Sharing the kinetic energy among the terms of the potential 2√r + r² in four dimensions

In the continuum in four dimensions, H = −∇² + V(r) (ħ = 1, mass ½), with V(r) = 2√r + r². Bound the lowest level E for ℓ = 0, ℓ = 2 and ℓ = 4 by splitting H into two one-term problems. Errors, in brackets, are relative to the kinetic energy.

Bounds are rounded outwards (lower ones down, upper ones up), and the scaled levels ε are rounded down. Errors come from the printed numbers.

Give each term a share x of T = −∇². The lowest level of a sum is at least the sum of the lowest levels, which by scaling are 2^(4/5) x^(1/5) ε for 2√r and √x ε for r². Each ε is the level for coefficients of unit size. It depends on λ, where the centrifugal term is (λ² − ¼)/r². For r², ε = 2 + 2λ. Validated node counts bound ε from below in the other cases. The best shares make ⟨T⟩ equal in the pieces' own ground states. Next, λ²/r² can have its own shares y, so that a piece's kinetic part is proportional to x(−d²/dr² − 1/(4r²)) + yλ²/r², and its own λ is λ√(y/x). The best y make the pieces agree on ⟨1/r²⟩ too. Moments are uncertified, as is a piece's slack, which is its energy in the true state minus its lowest level. Errors are measured from the middle of the true level's interval.

For ℓ = 0, λ = 1, and the true level has 6.2253137 < E < 6.2253138, ⟨T⟩ ≈ 2.29 and ⟨1/r²⟩ ≈ 1.17. With ε = 2.08626 and 4, equal shares give 3.162 + 2.828, or E ≥ 5.99 (10%), and ⟨T⟩ ≈ 1.26 and 2.83. Shares 0.238 and 0.762 give 2.72589 + 3.49170, or E ≥ 6.2175 (0.34%), with ⟨T⟩ ≈ 2.29 and 2.29, and ⟨1/r²⟩ ≈ 1.27 and 1.15. With both kinds of share:
term | x | y | own λ | ε | level | ⟨1/r²⟩ | share of slack
2√r | 0.2 | 0.276 | 1.1747 | 2.16472 | 2.73169 | 1.17 | 81%
r² | 0.8 | 0.724 | 0.95131 | 3.90262 | 3.49061 | 1.18 | 19%
This sums to E ≥ 6.2223 (0.13%), so y removes 61% of the error. The radial function exp(−½(r/b)²) has ⟨H⟩ ≈ 2/b² + 2.2660062√b + 2b². At b = 0.934 that is 2.292642 + 2.189952 + 1.744712, so E ≤ 6.2274 (0.091%). The radial function exp(−½(r/b)^1.9) has ⟨H⟩ ≈ 1.8070053/b² + 2.3201835√b + 2.2159347b². At b = 0.888 that is 2.2915719 + 2.1863960 + 1.7473620, so E ≤ 6.225330 (0.00071%).

For ℓ = 2, λ = 3, and the true level has 10.731675 < E < 10.731676, ⟨T⟩ ≈ 4.35 and ⟨1/r²⟩ ≈ 0.365. With ε = 2.81186 and 8, equal shares give 4.262 + 5.657, or E ≥ 9.91 (19%), and ⟨T⟩ ≈ 1.70 and 5.66. Shares 0.155 and 0.845 give 3.37197 + 7.35391, or E ≥ 10.7258 (0.14%), with ⟨T⟩ ≈ 4.35 and 4.35, and ⟨1/r²⟩ ≈ 0.382 and 0.363. With both kinds of share:
term | x | y | own λ | ε | level | ⟨1/r²⟩
2√r | 0.11 | 0.169 | 3.7185 | 3.01364 | 3.374379 | 0.365
r² | 0.89 | 0.831 | 2.8989 | 7.79771 | 7.356345 | 0.366
This sums to E ≥ 10.73072 (0.022%), so y removes 84% of the error. The radial function r² exp(−½(r/b)^1.9) has ⟨H⟩ ≈ 3.503031/b² + 2.852075√b + 4.57015b². At b = 0.897 that is 4.353706 + 2.701203 + 3.677184, so E ≤ 10.73210 (0.0098%).

For ℓ = 4, λ = 5, and the true level has 15.056183 < E < 15.056184, ⟨T⟩ ≈ 6.39 and ⟨1/r²⟩ ≈ 0.214. With ε = 3.33036 and 12, equal shares give 5.048 + 8.485, or E ≥ 13.53 (24%), and ⟨T⟩ ≈ 2.02 and 8.49. Shares 0.118 and 0.882 give 3.78174 + 11.26978, or E ≥ 15.0515 (0.073%), with ⟨T⟩ ≈ 6.41 and 6.39, and ⟨1/r²⟩ ≈ 0.221 and 0.213. With both kinds of share:
term | x | y | own λ | ε | level | ⟨1/r²⟩
2√r | 0.083 | 0.126 | 6.1605 | 3.5826 | 3.7917346 | 0.213
r² | 0.917 | 0.874 | 4.8814 | 11.7627 | 11.2639753 | 0.214
This sums to E ≥ 15.05570 (0.0076%), so y removes 90% of the error. The radial function r⁴ exp(−½(r/b)²) has ⟨H⟩ ≈ 6/b² + 3.081016√b + 6b². At b = 0.969 that is 6.390042 + 3.032884 + 5.633766, so E ≤ 15.05670 (0.0081%).